How strongly is ³⁹K–²⁰Ne bound?

Let ρ = r/(6.2 Å) > 0 be the scaled separation in ³⁹K–²⁰Ne, and u = 1/ρ. At rotational quantum number J, in cm⁻¹,

H = −B d²/dρ² + BJ(J + 1)u² + V, B = 0.0332, V = −7.58u⁶ − 6.21u⁸ + 9.13u¹⁰.

B belongs to the reduced mass 13.21 daltons. V was fitted to counterpoise-corrected CCSD(T) energies in a diffuse triple-zeta basis from 5.3 to 11.7 Å (rms error 4% of the depth), so its coefficients are not the true long-range constants. The rounded numbers define H, whose continuum starts at 0.

Bound the lowest energy E at J = 0, and find the highest J at which H has a negative eigenvalue. All claims are about this model, not about experiment.

Bounds, including the tabulated min U and any figure marked "at least" or "at most", are rounded outwards (lower ones down, upper ones up). The percentages below come from the printed numbers.

V is lowest at u = 1.0141 (r = 6.114 Å), so E ≥ −4.689. The harmonic quantum there is 4.594. For any W(u), H = B(−d/dρ + W)(d/dρ + W) + U at J = 0, with U = V − 0.0332(W² + u² dW/du), so E ≥ min U. The wall 9.13u¹⁰ keeps U bounded below only if W has degree at most 5, with a top coefficient of at most 16.6 in size. With a constant and one power, the bounds and their slack (the distance to the best upper bound below, −2.7040177) are:

W | min U | slack/zero-point energy (1.98)
11 − 11u | −4.4 | 86%
10.8 − 12u² | −4.0 | 65%
10.3 − 11u³ | −3.59 | 45%
9.8 − 11.4u⁴ | −3.24 | 27%
9.35 − 11.4u⁵ | −2.91 | 10%

The best of these has U ≈ −2.9024 + 7.0776u⁵ − 5.6876u⁶ − 6.2100u⁸ + 4.8153u¹⁰, with minima −2.902 at u = 0 and −2.908 at u = 1. Each row below adds the power for which the search found the highest bound (the time is for its last solution alone):

added | W | min U | slack | time
u³ | 8.332 + 5.494u³ − 16.183u⁵ | −2.7066 | 0.13% | 400 ms
u | 9.0273 − 1.3382u + 6.4393u³ − 16.4863u⁵ | −2.7056 | 0.080% | 500 ms
u² | 9.0264 − 1.1435u − 0.457u² + 6.7356u³ − 16.5184u⁵ | −2.7055 | 0.075% | 100 ms
u⁴ | 7.849393 + 8.9292684u − 26.6191817u² + 36.3831474u³ − 15.1878018u⁴ − 13.7133906u⁵ | −2.7040229 | 0.00026% | 200 ms

From above, ρ^62 exp(−58.4ρ) has ⟨uⁿ⟩ = 116.8ⁿ(124 − n)!/124!. Its kinetic energy is 0.9206 and ⟨V⟩ = −5.9859 − 4.8458 + 7.2858, so E ≤ −2.625. With the same exponential, Ritz's method gives −2.6983 with ρ^61 to ρ^64, −2.70390 with ρ^59 to ρ^68 and −2.7040177 with ρ^52 to ρ^81. The dissociation energy of ³⁹K–²⁰Ne thus lies in [2.7040177, 2.7040229] cm⁻¹, at least 57.6% of the well's depth. The harmonic level, min V plus half the quantum or −2.392, is too high by at least 0.31.

Rotation unbinds the pair once 0.0332J(J + 1) + U/u² ≥ 0 everywhere. With W = 0, V/u² ≥ −4.729, which rules out J ≥ 12. With W = 9.43u − 13.3u⁵,

U/u² ≈ −3.2654 + 2.9556u⁴ − 6.2100u⁶ + 3.2573u⁸ ≥ −3.2693,

and 0.0332·10·11 = 3.652 rules out J ≥ 10. At J = 9, 60 powers of ρ give an energy of at most −0.154. So the last bound rotational level of ³⁹K–²⁰Ne has J = 9.

Gaps and ratios use the printed bounds unless stated. Intermediate decimals and uncertified values are each rounded from full precision, but the harmonic level uses the printed min V and quantum. The final lower bound is that of the W with 6 adjustable terms.